Temple and Lehmann bounds for the Cornell potential for bottomonium in the p wave

In the continuum in three dimensions, H = −0.2∇² + V(r), in GeV and GeV⁻¹, for two quarks of mass 5, with V(r) = −0.4/r + 0.15r. Bound the lowest level E with ℓ = 1, using N-term polynomials in r times r² e^(−1.25r) or in r² times r² e^(−0.25r²) as reduced radial functions. Errors are relative to the kinetic energy.

Bounds are rounded outwards (lower ones down, upper ones up), and Temple's parameter ρ is rounded down. Errors and the gap come from the printed numbers.

Temple's bound, E ≥ ⟨H⟩ − σ²/(ρ − ⟨H⟩) with σ² = ⟨H²⟩ − ⟨H⟩², follows from (H − E)(H − ρ) ≥ 0. It needs a ρ above ⟨H⟩ and no higher than the rest of this sector's spectrum. Interval arithmetic shows V + 0.4/r² ≥ 0.9577 + 0.011455/sinh²(0.25r) − 1.05028 sech²(0.25r). That Pöschl–Teller potential, a constant plus 0.2[α²s(s − 1)/sinh²(αr) − α²b(b + 1) sech²(αr)] with α = 0.25, s = 1.58 and b = 8.68, adds 0.2[−α²(b − s − 2n)²] to that constant for n nodes. It therefore has its second level at 0.9577 + 0.2[−(0.25·5.1)²] ≈ 0.6326, so take ρ = 0.63. For reference, node counting gives 0.34883462 < E < 0.34883463, with a kinetic energy near 0.269. The tables give the N-term Ritz upper bound, that state's variance and Temple bound, and Lehmann's lower bound. Brackets give errors from the middle of the node count's interval.

For u = r² e^(−1.25r), Hu/u = 0.6/r − 0.3125 + 0.15r. ⟨1/r⟩ = 5/8 = 0.625 and ⟨r⟩ = 2, so ⟨H⟩ ≈ 0.362500. The square is 0.36/r² − 0.375/r + 0.27765625 − 0.09375r + 0.0225r², so ⟨H²⟩ ≈ 0.187500 − 0.234375 + 0.277656 − 0.187500 + 0.108000 ≈ 0.151281 and σ² ≈ 0.019875. Temple subtracts 0.019875/0.26750 ≈ 0.07430.
With u normalized and ru added, the matrices of 1, H and H² are S ≈ [[1, 2], [2, 4.8]], H ≈ [[0.3625, 0.695], [0.695, 1.916]] and G ≈ [[0.151281, 0.225213], [0.225213, 0.848763]]. From the unrounded entries, Ritz's equation is λ² − 1.09500λ + 0.264406 ≈ 0. Lehmann's bound, the best Temple bound in the span, is the root below ρ of det(G − ρH − λ(H − ρS)), here λ² − 2.58423λ + 0.770341 ≈ 0.
N | Ritz | its σ² | its Temple bound | Lehmann
1 | 0.363 (5.3%) | 0.0199 | 0.288 (23%) | 0.288 (23%)
2 | 0.3595 (4.0%) | 0.0110 | 0.318 (11%) | 0.3438 (1.9%)
3 | 0.34951 (0.25%) | 0.000620 | 0.3472 (0.61%) | 0.34791 (0.34%)
4 | 0.34915 (0.12%) | 0.00106 | 0.3453 (1.3%) | 0.34802 (0.30%)
6 | 0.3488413 (0.0025%) | 0.0000122 | 0.348797 (0.014%) | 0.348807 (0.010%)
8 | 0.3488362 (0.00059%) | 6.53×10⁻⁶ | 0.348812 (0.0084%) | 0.3488261 (0.0032%)
At N = 8 (80 ms), the Ritz state's innermost 1% of probability carries 64% of σ², and its outermost 1% carries 17%. The node count's ρ = 0.647 would take Lehmann's bound to 0.3488309 (0.0014%).

For u = r² e^(−0.25r²), Hu/u = −0.4/r + 0.5 + 0.15r − 0.05r². ⟨1/r⟩ = 2√2/(3√π) ≈ 0.5319230, ⟨r⟩ = 8√2/(3√π) ≈ 2.127692 and ⟨r²⟩ = 5, so ⟨H⟩ ≈ 0.356385. The square is 0.16/r² − 0.4/r + 0.13 + 0.19r − 0.0275r² − 0.015r³ + 0.0025r⁴, so ⟨H²⟩ ≈ 0.0533333 − 0.2127692 + 0.1300000 + 0.4042615 − 0.1375000 − 0.1914923 + 0.0875000 ≈ 0.133333 and σ² ≈ 0.006323. Temple subtracts 0.006323/0.2736 ≈ 0.02311.
Adding r²u gives S ≈ [[1, 5], [5, 35]], H ≈ [[0.356385, 1.81385], [1.81385, 15.9629]] and G ≈ [[0.133333, 0.690323], [0.690323, 8.24366]]. From the unrounded entries, Ritz's equation is λ² − 1.02979λ + 0.239890 ≈ 0. Lehmann's is λ² − 1.31747λ + 0.328427 ≈ 0.
N | Ritz | its σ² | its Temple bound | Lehmann
1 | 0.3564 (2.8%) | 0.00632 | 0.333 (5.9%) | 0.333 (5.9%)
2 | 0.3561 (2.7%) | 0.00641 | 0.332 (6.3%) | 0.333 (5.9%)
3 | 0.3510 (0.80%) | 0.00358 | 0.338 (4.0%) | 0.3427 (2.3%)
4 | 0.35031 (0.55%) | 0.00301 | 0.3395 (3.5%) | 0.3428 (2.2%)
6 | 0.34942 (0.22%) | 0.00189 | 0.3426 (2.3%) | 0.3447 (1.5%)
8 | 0.34914 (0.11%) | 0.00134 | 0.3443 (1.7%) | 0.3456 (1.2%)
At N = 8 (90 ms), the Ritz state's innermost 1% of probability carries 71% of σ², and its outermost 1% carries 4%.

With ρ = 0.63, the tables give at best 0.3488261 ≤ E ≤ 0.3488362, a gap of 0.0038%.